7 repelling beads joined by 9 springs

Classical beads a to g move in three dimensions. Each of the springs ab, ae, bc, bd, be, cd, de, dg, ef has the energy r²/2, and each of the 21 pairs of beads adds −ln r, r being their distance. Springs can cross. Enclose the lowest energy E₀.

Bounds are rounded outwards (lower ones down, upper ones up), the best c down, and energies in other dimensions up. Gaps come from the printed bounds.

For any w > 0, −ln r ≥ m(w) − wr²/2 with m = (1 + ln w)/2, and equality at w = 1/r². Giving each pair a weight w leaves Σ m(w) plus a quadratic form in the positions, with the matrix Ω = L − L(w), where L is the springs' graph Laplacian and L(w) that of the weights. So Ω ⪰ 0 proves E₀ ≥ Σ m(w).

Equal weights. The degrees are 2, 4, 2, 4, 4, 1, 1, and det(λ − L) = λ(λ³ − 8λ² + 15λ − 7)(λ³ − 10λ² + 29λ − 21). Its lowest nonzero root, 0.7149, must cover the eigenvalue 7w of L(w), so w = 0.1021 (rounded down) and E₀ ≥ −13.46.

Paths. There are 9, 9, 3 pairs at graph distances D = 1, 2, 3. Try w = c/D². By Cauchy–Schwarz a pair's r² is at most D times the sum of r² along a shortest path, so it loads each spring there by c/D, shared equally among such paths. The loads, divided by c, are
de dg ef: 1 + 3/2 + 2/3 = 3.1667
ab ae bc bd be cd: 1 + (3/2)/2 + (1/2)/3 = 1.9167
Loads up to 1 keep Ω ⪰ 0, so c ≈ 0.3158. The unrounded c gives m ≈ −0.0763, −0.7695, −1.1750 and E₀ ≥ −11.14. Testing Ω directly allows c = 0.3843, for −9.08.

Free weights. E is convex in the Gram matrix of the beads, so its minimum in 6 dimensions is easy to find, and its unrounded distances give the best w, here rounded down.
pairs | D | r | w | m
ab bc | 1 | 1.359 | 0.541 | 0.1928
ae cd | 1 | 1.277 | 0.613 | 0.2553
bd be | 1 | 1.303 | 0.588 | 0.2345
de | 1 | 1.943 | 0.264 | −0.1659
dg ef | 1 | 1.854 | 0.291 | −0.1172
ac | 2 | 2.619 | 0.145 | −0.4655
ad ce | 2 | 2.592 | 0.148 | −0.4553
af cg | 2 | 2.560 | 0.152 | −0.4419
bf bg | 2 | 3.149 | 0.1 | −0.6513
df eg | 2 | 3.635 | 0.0757 | −0.7905
ag cf | 3 | 4.441 | 0.0506 | −0.9919
fg | 3 | 5.030 | 0.0395 | −1.1157
Ω has the diagonal 0.35, 1.542, 0.35, 2.02, 2.02, 0.291, 0.291, and exact elimination finds only the positive pivots 0.350, 0.941, 0.213, 0.686, 0.02, 0.001. So E₀ ≥ −7.279. Weights of 14 digits (<0.01 s) give −7.251261, and with the best of 150 descents in 3D,
−7.251261 ≤ E₀ ≤ −7.251260.

Relative to the spring energy, which the virial theorem fixes at 10.5, the gap is 59% with equal weights, 37% with paths, 17% with the best c and under 0.0001% with free weights. The relaxed optimum spans 2 dimensions (numerically), with Σx² = 18.0, 5.66 along its principal axes. In a ground state the form ½ Σ Ω_ij x_i·x_j of the 14-digit weights can't exceed their gap, 1×10⁻⁶. Past its lowest 3, the eigenvalues of that Ω exceed 0.12, so the squared distances from a plane sum to at most 2×10⁻⁵. In 1D the best found is −5.676.